Glauber dynamics of a lattice gas on the triangular lattice

Every site of the triangular lattice (each site has 6 neighbours) has a particle (●) or none (○). A configuration's weight has a factor 1/4 per bond with both ends occupied and 1/2 per particle. At rate 1 each site is redrawn given the rest. Bound the generator's least nonzero decay rate Δ, for all large periodic systems whose sides are multiples of 6 cells.

All bounds and ranges are rounded outwards (lower limits down, upper ones up). The percentage width comes from the printed bounds.

Dobrushin's bound. A one-site difference between two coupled copies heals at rate 1. It spreads to a neighbour no faster than its influence, the total variation by which it changes that neighbour's law. So Δ ≥ 1 − Σ influence. Throughout, outside neighbours are treated as independent, even if shared or adjacent, which only adds cases. A site's law, as one neighbour (the partner) changes, with one row for each value of its odds:
other neighbours | odds ●:○ without the partner | P(●) if the partner is ●, ○ | influence (decimals rounded up)
●●●●● | 1:2048 | 1/8193, 1/2049 | 0.00037
●●●●○ | 1:512 | 1/2049, 1/513 | 0.0015
●●●○○ | 1:128 | 1/513, 1/129 | 128/22059
●●○○○ | 1:32 | 1/129, 1/33 | 32/1419
●○○○○ | 1:8 | 1/33, 1/9 | 8/99
○○○○○ | 1:2 | 1/9, 1/3 | 2/9
Here 1 − (6·2/9) is −1/3, so it fails.

Pairs. Minus the generator is a sum H of projectors hₓ = 1 − (conditional average over site x), which commute unless adjacent, so H² ≥ H + Σ{h,h′} over bonds. Also {h,h′} ≥ −c(h + h′), with c the two sites' maximal correlation given the rest. The largest distinct values:
their odds without each other | joint weights | c²
1:2, 1:2 | [[1,8], [8,16]] | 48²/(9·24·9·24) = 4/81
So the largest c equals the largest influence, and this gains nothing on Dobrushin.

The coefficient of h may depend on the other sites, which h leaves alone. An exact check shows {h,h′} + ah + a′h′ ≥ 0 with these a, listed by the site's odds without its partner, for partner ●, ○:
1:2048 → −0.111, 2.586; 1:512 → −0.327, 0.051; 1:128 → 0.213, 0.006; 1:32 → 0.312, 0.021; 1:8 → 0.435, 0.069; 1:2 → 0.606, 0.159
Over its bonds, a site's a add up to −6·0.111 = −0.666 amid ●●●●●●; 2.586 − 5·0.327 = 0.951 amid ●●●●●○; 2·0.051 + 4·0.213 = 0.954 amid ●●●●○○; 3·0.006 + 3·0.312 = 0.954 amid ●●●○○○; 4·0.021 + 2·0.435 = 0.954 amid ●●○○○○; 5·0.069 + 0.606 = 0.951 amid ●○○○○○; 6·0.159 = 0.954 amid ○○○○○○. The largest possible sum is 0.954, so Δ ≥ 0.046.

Clusters. A semidefinite program shares the products in H² among the bonds and the connected sets of k sites, so that each set's Σb{h,h′} + Σah is ≥ 0 for every boundary. Then Δ ≥ 1 − Σa, summed over the sets that contain a site.
k | shapes | boundary cases | Δ ≥ (each a constant) | Δ ≥ (each a depends on the neighbours) | unknowns in the latter | seconds
2 | 1 | 21 | fails (≈ −0.33) | 0.0503 | 12 | 0.03
3 | 2 | 161 | 0.333 | 0.432 | 57 | 0.4
4 | 4 | 1220 | 0.380 | 0.455 | 180 | 15
Without the positive products of non-neighbours, k = 4 gives 0.436.

Upper bound. Δ ≤ ⟨H²⟩/⟨H⟩ for any test function. Take Σεₓuₓ, with u = 1, 0 on ●, ○ and ε having phases in multiples of π/3 whose differences have mean cosine −1/2 (averaging over the pattern's symmetric images gives every such bond that mean). With dₓ = hₓuₓ, the ratio is 1 + 2Σ_bonds Re(ε*ε′)⟨dd′⟩/Σ_sites |ε|²⟨d²⟩. Each average lies between its extremes over all boundary conditions of a surrounding patch:
patch | ⟨d²⟩ | ⟨dd′⟩ | Δ ≤
10 sites (0.03 s) | 0.09 to 0.205 | 0.0112 to 0.0398 | 0.837
14 sites (0.04 s) | 0.09 to 0.177 | 0.0113 to 0.0329 | 0.809
20 sites (0.5 s) | 0.094 to 0.129 | 0.0114 to 0.023 | 0.735
Per cell, the last is 1 + (−3·0.0114)/(0.129). So 0.455 ≤ Δ ≤ 0.735, a width of 38% of the upper bound.